Barta bounds for the 1sσ level of SH¹⁶⁺ at R = 0.15

An electron in ℝ³ has H = −½Δ − 16/r_A − 1/r_B in atomic units, with A and B fixed 0.15 apart. With ξ = (r_A+r_B)/0.15 and η = (r_B−r_A)/0.15, 1sσ is f(ξ)g(η), where f has no node and g has no node. We enclose its energy E without any integral.

Bounds are rounded outwards (lower ones down, upper ones up). Gaps come from the printed bounds.

The atomic ψ = exp(−16r_A) has Hψ/ψ = −128 − 1/r_B, which has no floor. With both cusps, exp(−16r_A − r_B) has Hψ/ψ = −257/2 − 16cos θ, where AB subtends θ at the electron, so −289/2 ≤ E ≤ −225/2.

For E = −(800/9)p², 2r_Ar_B(H−E) acts on fg as the sum of
X = −(ξ²−1)∂² − 2ξ∂ + p²(ξ²−1) − 2.55ξ and Y = −(1−η²)∂² + 2η∂ + p²(1−η²) − 2.25η.
X's lowest eigenvalue α and Y's lowest β grow with p and cancel at 1sσ, so α + β ≥ 0 at some p proves E ≥ −(800/9)p². By Barta's inequality they lie within the ranges of Xf/f and Yg/g for positive trial functions.

From below, take p = 1.238, t = (ξ−1)/(ξ+1) in [0,1), and f = (ξ+1)^(0.03) e^(−1.238ξ). Then Xf/f has the term (2.476×1.03 − 2.55)ξ ≥ 0.00028, and the rest is −0.1043 − 0.0009t, which runs from −0.1043 at t = 0 to −0.1052 at 1. Adding the ξ term's 0.00028, α ≥ −0.105.
Put g = exp(∫v dη) with v = 1.13 + 0.06η. Then Yg/g = 1.5326 − 2.25η − 1.5326η² − (1−η²)(1.3369 + 0.1356η + 0.0036η²) + 2η(1.13 + 0.06η)
= 0.1957 − 0.1256η − 0.0793η² + 0.1356η³ + 0.0036η⁴,
whose turning and end values are 0.1100 at η = −1, 0.2247 at −0.40, 0.1152 at 0.77 and 0.1300 at 1. So β ≥ 0.110, α + β ≥ 0.005, and E ≥ −(800/9)(1.238)² ≥ −136.3. Here and below, coefficients are shown rounded, but each step and value uses the exact ones.

From above, take p = 1.225, and f = (ξ+1)^(0.04) e^(−1.225ξ). Then Xf/f has the term (2.45×1.04 − 2.55)ξ ≤ −0.002, and the rest is −0.138 − 0.0016t, which runs from −0.1380 at t = 0 to −0.1396 at 1. Adding the ξ term's −0.002, α ≤ −0.140.
Put g = exp(∫v dη) with v = 1.17 + 0.02η. Then Yg/g = 1.5006 − 2.25η − 1.5006η² − (1−η²)(1.3889 + 0.0468η + 0.0004η²) + 2η(1.17 + 0.02η)
= 0.1117 + 0.0432η − 0.0721η² + 0.0468η³ + 0.0004η⁴,
which runs from −0.0500 at η = −1 to 0.1300 at 1. So β ≤ 0.130, α + β ≤ −0.01, and E ≤ −(800/9)(1.225)² ≤ −133.3.

At p = 1.238, β's floor 0.110 becomes −2.13 without the coefficient 1.13 and −0.01 without the coefficient 0.06. Without (ξ+1)^(0.03), Xf/f would fall like −0.074ξ and give no bound.

Tuning p and the polynomials in the two exponents, of the listed degrees in t and η, gives these bounds on E. It starts from a fit to the finite-difference results below. The slack is how far the floors lie under α and β at the true p.
degrees | lower | upper | gap/(−E) | slack under α, β | time
0, 0 | −461 | −36 | 316% | 0.001, 2 | 3 ms
0, 1 | −145 | −133 | 8.9% | 0.001, 0.1 | 20 ms
1, 2 | −135.7 | −134.2 | 1.1% | 2×10⁻⁵, 0.02 | 60 ms
1, 3 | −134.73 | −134.45 | 0.21% | 2×10⁻⁵, 0.004 | 50 ms
2, 4 | −134.558 | −134.510 | 0.036% | <10⁻⁶, 0.0006 | 50 ms
3, 6 | −134.52870 | −134.52788 | 0.00061% | <10⁻⁶, 8×10⁻⁶ | 70 ms
4, 8 | −134.528284 | −134.528262 | 1.6×10⁻⁵% | <10⁻⁶, <10⁻⁶ | 90 ms

Finite differences, uncertified, give E ≈ −134.528 and α = −β ≈ −0.1262. At degree 2, the best Yg/g touches its floor at −1.00 (weight 0.12) and 0.72 (weight 0.88), the weights being the Lagrange multipliers of the search for the highest floor. As a distribution these have ⟨η⟩ = 0.51 and ⟨η²⟩ = 0.58, against the true 0.59 and 0.50.